Two-dimensional H, 1.8 bohr off the centre of a cavity of radius 2: a lower bound from the local energy, built term by term

An electron moves in the xz plane at distance a from a nucleus A of charge 1, fixed on the z axis at z = −0.9. Its distance from the point B on that axis at z = 0.9 is b, and a hard wall confines it to b ≤ 2. E is the ground-state energy. In atomic units
  H = −∇²/2 + V, with V = −1/a.
A large variational calculation gives E ≈ −0.05587 (computed). The task is to prove a lower bound without a basis set.

The configurations are |a − b| ≤ 1.8 ≤ a + b with b ≤ 2. Let c = (a² + b² − 3.24)/(2ab), the cosine of the angle between the directions to A and B. The lowest state is unique and has no nodes, so it is a function of a and b. With Δ = ∇²,
  |∇a|² = 1, |∇b|² = 1, ∇a·∇b = c, Δa = 1/a, Δb = 1/b.

The local energy of φ = exp(−S) is
  W = Hφ/φ = V + ΔS/2 − |∇S|²/2.
For any state ψ of this form, integration by parts gives ⟨ψ|H − W|ψ⟩ = ∫|∇ψ − ψ∇φ/φ|²/2 ≥ 0, so E ≥ inf W (Barta's inequality). Here S must be finite inside the region. It may have cusps, but no kink across a line, which would add a delta function to W. W is concave in the coefficients of S, so optimizing them is a convex problem with one constraint for each configuration, and only a few constraints are active. Adding a multiple of f to S changes W at the rate Δf/2 − ∇S·∇f. It can raise the best bound by at most its coefficient times the sum of these rates, weighted by the active constraints' Lagrange multipliers. Limits are for ε → 0⁺. Where W diverges, the constraint is that its leading coefficient is not negative, and the rates are those of that coefficient. The rates use the printed coefficients. Multipliers and optimized values are only computed. The multipliers add up to 1, apart from those where W diverges, and negligible ones are left out. “Proved” means that W ≥ the bound, with its denominators cleared, was verified rigorously for all configurations by Bernstein subdivision. Proved bounds are rounded down, and the gaps and their percentages come from the bounds and E as printed.

Start with S = αa + β ln(4 − b²), for which
  W = (α − 2)/(2a) − α²/2 − 2β/(4 − b²) + 2αβbc/(4 − b²) − 2(β² + β)b²/(4 − b²)².
With β = 0 and α = 2, E ≥ −2 is proved, which leaves a gap of 1.9 to the computed E.
W is then constant, so every configuration is active.

Each new term comes from a scan of simple ones, with constants sized from the variational wave function. Every candidate in turn is added, with all the coefficients roughly optimized, and one is picked by how much of the gap it closes, with a penalty for a long Δf. The other candidates shown are sampled afterwards, favouring those that gain, but leaving out any that beat it or nearly tie. Pairs of the candidates shown are tried too, though some may be skipped. A pair is kept only if it looks clearly better than those tried that include the term picked and have no tiny coefficient. The search also tries dropping a term that it added earlier, or changing any constant in it. These tries are reported only when they are adopted.

Round 1. About 35 candidates are tried for a term γf, including these:
  f = ln(0.5 + a), Δf = 2/(a(1 + 2a)²).
  f = b²/(1 + a)², Δf = 4/(1 + a)² − 2b²/(a(1 + a)³) − 8bc/(1 + a)³ + 6b²/(1 + a)⁴.
  f = a³b², Δf = 4a³ + 9ab² + 12a²bc.
  f = ln(10 + a²), Δf = 40/(10 + a²)².
  f = a(a² − b²), Δf = 5a − b²/a − 4bc.
  f = b³, Δf = 9b.
  f = a²b², Δf = 4a² + 4b² + 8abc.
With all the coefficients optimized again:
  f | best γ | bound
  ln(0.5 + a) | 0.84 | −0.88
  b²/(1 + a)² | −0.20 | −0.63
  a³b² | no gain (meaning under about 1% of what is left to gain)
  ln(10 + a²) | −4.8 | −0.99
  a(a² − b²) | −0.13 | −1.07
  b³ | no gain
  a²b² | no gain
Keep b²/(1 + a)², so that S = αa + β ln(4 − b²) + γb²/(1 + a)².
With γ = −0.2, β = −0.72 and α = 0.95, E ≥ −0.66 is proved, which leaves a gap of 0.60.
At the optimum, the active constraints are:
  (1) a = 0.42, b = 1.38 (between A and B): multiplier 0.6
  (2) a = 3.26, b = 1.46 (on the axis, on the side of B): multiplier 0.31
  (3) a = 0.06, b = 1.86 (on the axis, on the side of A): multiplier 0.09
Constraint (2) lies on a = 1.8 + b, where
  W = 2γ/(2.8 + b)² − 4γb/(2.8 + b)³ − 5γb²/((2.8 + b)³(9 + 5b)) + 3γb²/(2.8 + b)⁴ − 2β/(4 − b²) − 2βb²/(4 − b²)² + 5(α − 2)/(2(9 + 5b)) − (α + 2γb/(2.8 + b)² − 2γb²/(2.8 + b)³ − 2βb/(4 − b²))²/2.

Round 2. About 35 candidates are tried for a term δf, including these:
  f = b⁴/(0.5 + a), Δf = 16b²/(0.5 + a) − b⁴/(a(0.5 + a)²) − 8b³c/(0.5 + a)² + 2b⁴/(0.5 + a)³.
  f = a/(5 − b²), Δf = 1/(a(5 − b²)) + 4a/(5 − b²)² + 4bc/(5 − b²)² + 8ab²/(5 − b²)³.
  f = ln(1 + a²), Δf = 4/(1 + a²)².
  f = a/(3 + b²), Δf = 1/(a(3 + b²)) − 4a/(3 + b²)² − 4bc/(3 + b²)² + 8ab²/(3 + b²)³.
  f = a/(14 − b²), Δf = 1/(a(14 − b²)) + 4a/(14 − b²)² + 4bc/(14 − b²)² + 8ab²/(14 − b²)³.
  f = b⁴, Δf = 16b².
With all the coefficients optimized again:
  f | rates at (1), (2), (3) | weighted sum | best δ | bound
  b⁴/(0.5 + a) | 37, −2.4, −330 | −8.2 | −0.012 | −0.60
  a/(5 − b²) | 0.18, −0.71, 2.5 | 0.11 | no gain
  ln(1 + a²) | 1.1, −1.1, 1.2 | 0.43 | 0.72 | −0.46
  a/(3 + b²) | 0.21, 0.22, 0.24 | 0.22 | 0.23 | −0.59
  a/(14 − b²) | 0.047, −0.22, 0.21 | −0.021 | −2.2 | −0.61
  b⁴ | 21, −8.5, −140 | −2.6 | no gain
Keep ln(1 + a²), so that S = αa + β ln(4 − b²) + γb²/(1 + a)² + δ ln(1 + a²).
With δ = 0.8, γ = −0.32, β = −0.87 and α = 0.14, E ≥ −0.48 is proved, which leaves a gap of 0.42.
At the optimum, the active constraints are:
  (1) a = 1.115, b = 0.685 (between A and B): multiplier 0.81
  (2) a = 0.35, b = 1.45 (between A and B): multiplier 0.14
  (3) a = 0.06, b = 1.86 (on the axis, on the side of A): multiplier 0.05

Round 3. About 35 candidates are tried for a term ηf, including these:
  f = a², Δf = 4.
  f = b²/(5 + a)², Δf = 4/(5 + a)² − 2b²/(a(5 + a)³) − 8bc/(5 + a)³ + 6b²/(5 + a)⁴.
  f = b, Δf = 1/b. It makes εW → η/2 at a = 1.8 + ε, b = ε, so η ≥ 0.
  f = b²/(0.5 + a), Δf = 4/(0.5 + a) − b²/(a(0.5 + a)²) − 4bc/(0.5 + a)² + 2b²/(0.5 + a)³.
  f = b²/(1 + a), Δf = 4/(1 + a) − b²/(a(1 + a)²) − 4bc/(1 + a)² + 2b²/(1 + a)³.
  f = b³.
  f = ln(10 + a²).
With all the coefficients optimized again:
  f | rates at (1), (2), (3) | weighted sum | best η | bound
  a² | 0.38, 1.7, 1.2 | 0.61 | 0.045 | −0.44
  b²/(5 + a)² | 0.094, 0.12, −1.1 | 0.038 | 2.5 | −0.41
  b | 1.5, 0.71, −6.8 | 0.97 | 0.087 | −0.40
  b²/(0.5 + a) | 2.5, 7.9, −50 | 0.63 | 0.29 | −0.34
  b²/(1 + a) | 1.8, 3.5, −27 | 0.60 | 0.16 | −0.43
  b³ | 4.1, 8.8, −65 | 1.3 | 0.017 | −0.46
  ln(10 + a²) | 0.014, 0.17, 0.12 | 0.041 | 0.68 | −0.45
Keep b²/(0.5 + a), so that S = αa + β ln(4 − b²) + γb²/(1 + a)² + δ ln(1 + a²) + ηb²/(0.5 + a).
With η = 0.3, δ = 1, γ = −0.911, β = −0.895 and α = −0.014, E ≥ −0.35 is proved, which leaves a gap of 0.29.
The search went further, but those steps are left out, as each gained little or was not proved.

In all, S = −0.014a − 0.895 ln(4 − b²) − 0.911b²/(1 + a)² + ln(1 + a²) + 0.3b²/(0.5 + a)
gives E ≥ −0.35. The gap is 15% of the first one. Optimized, all the terms give −0.34, and leaving out one that was added earlier would give:
  without b²/(1 + a)²: −0.55
  without ln(1 + a²): −0.63